Model of an ion on its first red and second blue sidebands: which of two sectors lies lower

A doublet (σz = ±1, σ₊ = σ₋† = |↑⟩⟨↓|) couples to an untruncated oscillator a. In units of a's quantum,
H = a†a + 1.5σz + 0.8(aσ₊ + a†σ₋) + 0.4(a†²σ₊ + a²σ₋).
E₁ is the lowest energy among the states that H connects to |0,↓⟩ (no quanta), and E₂ the same for |0,↑⟩. Enclose E₂ − E₁.

Bounds are rounded outwards (lower ones down, upper ones up), and pivots are rounded down. Gaps come from the printed numbers.

First sector. aσ₊ annihilates |0,↓⟩, and a†²σ₊ and a†σ₋ alternately generate |0,↓⟩, |2,↑⟩, |3,↓⟩, |5,↑⟩, |6,↓⟩, …. In this chain d(n) = ⟨n|H|n⟩ and β(n) = ⟨n−1|H|n⟩², counting sites from 0.
|3j,↓⟩: d(2j) = 3j − 1.5, β(2j) = 0.64(3j).
|3j+2,↑⟩: d(2j+1) = (3j+2) + 1.5 = 3j + 3.5, β(2j+1) = 0.16(3j+2)(3j+1).
Thus d = −1.5, 3.5, 1.5, 6.5, 4.5, 9.5, 7.5, 12.5, … and β = 0, 0.32, 1.92, 3.2, 3.84, 8.96, 5.76, 17.6, ….

Second sector. a²σ₋ annihilates |0,↑⟩, and a†σ₋ and a†²σ₊ alternately generate |0,↑⟩, |1,↓⟩, |3,↑⟩, |4,↓⟩, |6,↑⟩, ….
|3j,↑⟩: d(2j) = 3j + 1.5, β(2j) = 0.16(3j)(3j−1).
|3j+1,↓⟩: d(2j+1) = (3j+1) − 1.5 = 3j − 0.5, β(2j+1) = 0.64(3j+1).
Thus d = 1.5, −0.5, 4.5, 2.5, 7.5, 5.5, 10.5, 8.5, … and β = 0, 0.64, 0.96, 2.56, 4.8, 4.48, 11.52, 6.4, ….

In the first sector, ψ = (50, −6, 3, −1) has Σψ² = 2546 and Σdψ² = −3750 + 126 + 13.5 + 6.5 = −3604, and the links subtract 2(300√0.32 + 18√1.92 + 3√3.2) ≥ 400, so ⟨H⟩ ≤ (−3604 − 400)/2546 ≤ −1.572. For any weight q > 0, a link can lower the energy by at most qψ(n)² + (β/q)ψ(n−1)², by a completed square. So H ≥ diag R, with R(n) = d(n) − q(n) − β(n+1)/q(n+1) and q(0) = 0. In the second sector, q(2j) = 0.8(3j) and q(2j+1) = 0.5(3j+1) give
R(2j) = 3j + 1.5 − 0.8(3j) − 1.28 = 0.6j + 0.22,
R(2j+1) = 3j − 0.5 − 0.5(3j+1) − 0.2(3j+2) = 0.9j − 1.4.
Beyond site 3, R(n) ≥ R(5) = 0.4 ≥ x = −0.976, so there the pivots of H − x, eliminated inwards by p(n) = d(n) − x − β(n+1)/p(n+1), are at least q(n). From q(4) = 4.8, rounding down:
p(3): 3.476 − 4.8/4.8 → 2.476
p(2): 5.476 − 2.56/2.476 → 4.442
p(1): 0.476 − 0.96/4.442 → 0.259
p(0): 2.476 − 0.64/0.259 → 0.004
All are positive, so E₂ ≥ −0.976 > −1.572 ≥ E₁.

Conversely, for E₂, ψ = (16, −50, 10, −5) has Σψ² = 2881 and Σdψ² = 384 − 1250 + 450 + 62.5 = −353.5, and the links subtract 2(800√0.64 + 500√0.96 + 50√2.56) ≥ 2419.7, so ⟨H⟩ ≤ (−353.5 − 2419.7)/2881 ≤ −0.962. For E₁, q(2j) = 0.64(3j) and q(2j+1) = 0.64(3j+2) give
R(2j) = 3j − 1.5 − 0.64(3j) − 0.25(3j+1) = 0.33j − 1.75,
R(2j+1) = 3j + 3.5 − 0.64(3j+2) − 1 = 1.08j + 1.22.
Beyond site 3, R(n) ≥ R(4) = −1.09 ≥ x = −1.575, and from q(4) = 3.84:
p(3): 8.075 − 3.84/3.84 → 7.075
p(2): 3.075 − 3.2/7.075 → 2.622
p(1): 5.075 − 1.92/2.622 → 4.342
p(0): 0.075 − 0.32/4.342 → 0.001
Hence 0.596 ≤ E₂ − E₁ ≤ −0.962 + 1.575 = 0.613.

With more digits, and the two gaps' sum relative to the splitting of about 0.604:
last site kept | E₁ | E₂ | both gaps/splitting | decided | time
1 | [−1.579, −1.563] | [−1.15, −0.78] | 0.64 | yes | 7 ms
2 | [−1.5771, −1.5719] | [−0.986, −0.938] | 0.088 | yes | 5 ms
3 | [−1.57372, −1.57345] | [−0.975, −0.963] | 0.020 | yes | 5 ms
4 | [−1.573679, −1.573608] | [−0.9699, −0.9685] | 0.0024 | yes | 7 ms
6 | [−1.57363718, −1.57363639] | [−0.969337, −0.969316] | 3.6e-5 | yes | 6 ms
So 0.604299 ≤ E₂ − E₁ ≤ 0.604322 from the last row, against 1 without the coupling. The last row's upper states have ⟨a†a⟩ ≈ 0.0485 and ⟨σz⟩ ≈ −0.966, against ⟨a†a⟩ ≈ 1.03 and ⟨σz⟩ ≈ −0.739 (uncertified).

With the couplings scaled by λ:
λ | E₂ − E₁
0.25 | [0.972, 0.973]
0.5 | [0.892, 0.893]
0.75 | [0.767, 0.768]
1 | [0.604, 0.605]
1.25 | [0.407, 0.408]
1.5 | [0.177, 0.178]
2 | [−0.000147, −0.000146]
Both levels are continuous in λ, so they cross between λ = 1.5 and 2.